Three lower bounds compared for a quadratic-plus-quartic potential in two dimensions

(a) A particle in two dimensions has H = −∇² + V with V = r⁴/20 − r²/2 (ħ²/2m = 1). E₀ is its lowest energy. Bound E₀ by a solvable potential, by a factorization and by Temple's inequality.
(b) As in (a), with V = r⁴/5 − r²/2.

Bounds are rounded outwards (lower ones down, upper ones up), and energy variances are rounded up. Gaps, percentages and ratios of misses come from the rounded numbers as printed.

(a) The ground state has no node, so work among radial states. Here ∇²ψ = ψ″ + ψ′/r, with weight r.

The harmonic potential V₀ = r²/16 has levels eₙ = (1/4)(4n + 2). Since
  V − V₀ + 8/5 = r⁴/20 − 9r²/16 + 8/5 = (1/20)(r² − 45/8)² + 23/1280 ≥ 0
min–max gives E₀ ≥ 1/2 − 8/5 = −11/10.

For real W(r), integrating ‖ψ′ + Wψ‖² by parts gives H = A†A + U, with A = d/dr + W and U = V + div W − W², where div W = W′ + W/r (it is enough to treat ψ that vanish near r = 0). As A†A ≥ 0, E₀ ≥ inf U, and a number lies under U if the difference can be written with no negative term. With W = br² + ar, U = (1/20 − b²)r⁴ − 2abr³ − (a² + 1/2)r² + 3br + 2a, and inf U is largest near a = −0.277 and b = 0.224. For W = 11r²/50 − 7r/25,
  div W = 33r/50 − 14/25 and W² = 121r⁴/2500 − 77r³/625 + 49r²/625
  U = r⁴/625 + 77r³/625 − 723r²/1250 + 33r/50 − 14/25
  U + 14/25 = r⁴/625 + 77r³/625 − 723r²/1250 + 33r/50 = (1/625)r²(r − 2)² + (81/625)r(r − 731/324)² + 239r/810000 ≥ 0
so E₀ ≥ −14/25 = −0.56.

Let E₁ be the next level in this sector. The harmonic potential V₀ = r²/4 has levels eₙ = (1/2)(4n + 2). Since
  V − V₀ + 45/16 = r⁴/20 − 3r²/4 + 45/16 = (1/20)(r² − 15/2)² ≥ 0
min–max gives E₁ ≥ 3 − 45/16 = 3/16 > 1/6. If E₁ ≥ ρ, then (H − E₀)(H − ρ) ≥ 0, so a state of mean energy η < ρ and variance σ² gives Temple's bounds η − σ²/(ρ − η) ≤ E₀ ≤ η.

For ψ = (1 + r²/2)φ with φ = e^(−r²/3), Hψ = (r⁶/40 − 19r⁴/45 + 19r²/18 − 2/3)φ. Averaging over the normalized φ², ⟨rⁿ⁺²⟩/⟨rⁿ⟩ = 3(n + 2)/4, so ⟨r²⟩ = 3/2, ⟨r⁴⟩ = 9/2, ⟨r⁶⟩ = 81/4, ⟨r⁸⟩ = 243/2, ⟨r¹⁰⟩ = 3645/4 and ⟨r¹²⟩ = 32805/4. Then
  ‖ψ‖² = ⟨r⁴/4 + r² + 1⟩ = 9/8 + 3/2 + 1 = 29/8
  (ψ, Hψ) = ⟨r⁸/80 − 67r⁶/360 + 19r⁴/180 + 13r²/18 − 2/3⟩ = 243/160 − 603/160 + 19/40 + 13/12 − 2/3 = −163/120
  ‖Hψ‖² = ⟨r¹²/1600 − 19r¹⁰/900 + 3743r⁸/16200 − 749r⁶/810 + 2717r⁴/1620 − 38r²/27 + 4/9⟩ = 6561/1280 − 1539/80 + 11229/400 − 749/40 + 2717/360 − 19/9 + 4/9 = 64301/57600
so η = (−163/120)/(29/8) = −163/435 and σ² = (64301/57600)/(29/8) − (163/435)² < 0.168. Thus E₀ ≥ −163/435 − 0.168/(1/6 + 163/435) > −0.686.

So −0.560 ≤ E₀ ≤ −0.374, a gap of 23% of the zero-point energy (0.810). Numerically (uncertified) E₀ ≈ −0.4396. On the same scale the lower bounds −1.100, −0.560 and −0.686 miss it by 82%, 15% and 30%, and the upper by 8.1%. Here the factorization comes 0.2464/0.1204 ≈ 2.0 times closer than Temple's inequality.

(b) The harmonic potential V₀ = r²/4 has levels eₙ = (1/2)(4n + 2). Since
  V − V₀ + 45/64 = r⁴/5 − 3r²/4 + 45/64 = (1/5)(r² − 15/8)² ≥ 0
min–max gives E₀ ≥ 1 − 45/64 = 19/64.

With W = br² + a, U = (1/5 − b²)r⁴ − (2ab + 1/2)r² + 3br − a² + a/r, and inf U is largest near a = 0.142 and b = 0.387. For W = 19r²/50 + 29/200,
  div W = 57r/50 + 29/(200r) and W² = 361r⁴/2500 + 551r²/5000 + 841/40000
  U = 139r⁴/2500 − 3051r²/5000 + 57r/50 − 841/40000 + 29/(200r)
  r(U − 11/16) = 139r⁵/2500 − 3051r³/5000 + 57r²/50 − 28341r/40000 + 29/200 = (r − 1/2)²[(r − 3/2)²(139r/2500 + 259/2500) + (297/2500)(r − 29/18)²] + (121/7500)(r − 17/22)² ≥ 0
so E₀ ≥ 11/16 = 0.6875.

The harmonic potential V₀ = r² has levels eₙ = 4n + 2. Since
  V − V₀ + 17/6 = r⁴/5 − 3r²/2 + 17/6 = (1/5)(r² − 15/4)² + 1/48 ≥ 0
min–max gives E₁ ≥ 6 − 17/6 = 19/6.

For ψ = (1 + 2r²/5)φ with φ = e^(−3r²/5), (H − 1)ψ = (2r⁶/25 − 72r⁴/125 + 27r²/50 − 1/5)φ. Averaging over the normalized φ², ⟨rⁿ⁺²⟩/⟨rⁿ⟩ = 5(n + 2)/12, so ⟨r²⟩ = 5/6, ⟨r⁴⟩ = 25/18, ⟨r⁶⟩ = 125/36, ⟨r⁸⟩ = 625/54, ⟨r¹⁰⟩ = 15625/324 and ⟨r¹²⟩ = 78125/324. Then
  ‖ψ‖² = ⟨4r⁴/25 + 4r²/5 + 1⟩ = 2/9 + 2/3 + 1 = 17/9
  (ψ, (H − 1)ψ) = ⟨4r⁸/125 − 94r⁶/625 − 9r⁴/25 + 23r²/50 − 1/5⟩ = 10/27 − 47/90 − 1/2 + 23/60 − 1/5 = −253/540
  ‖(H − 1)ψ‖² = ⟨4r¹²/625 − 288r¹⁰/3125 + 6534r⁸/15625 − 2044r⁶/3125 + 261r⁴/500 − 27r²/125 + 1/25⟩ = 125/81 − 40/9 + 121/25 − 511/225 + 29/40 − 9/50 + 1/25 = 4093/16200
so η = 1 + (−253/540)/(17/9) = 767/1020 and σ² = (4093/16200)/(17/9) − (253/1020)² < 0.0723. Thus E₀ ≥ 767/1020 − 0.0723/(19/6 − 767/1020) > 0.7220.

So 0.7220 ≤ E₀ ≤ 0.7520, a gap of 2.9% of the zero-point energy (1.05). Numerically (uncertified) E₀ ≈ 0.73994. On the same scale the lower bounds 0.2968, 0.6875 and 0.7220 miss it by 42%, 5.0% and 1.7%, and the upper by 1.1%. Here Temple's inequality comes 0.05244/0.01794 ≈ 2.9 times closer than the factorization.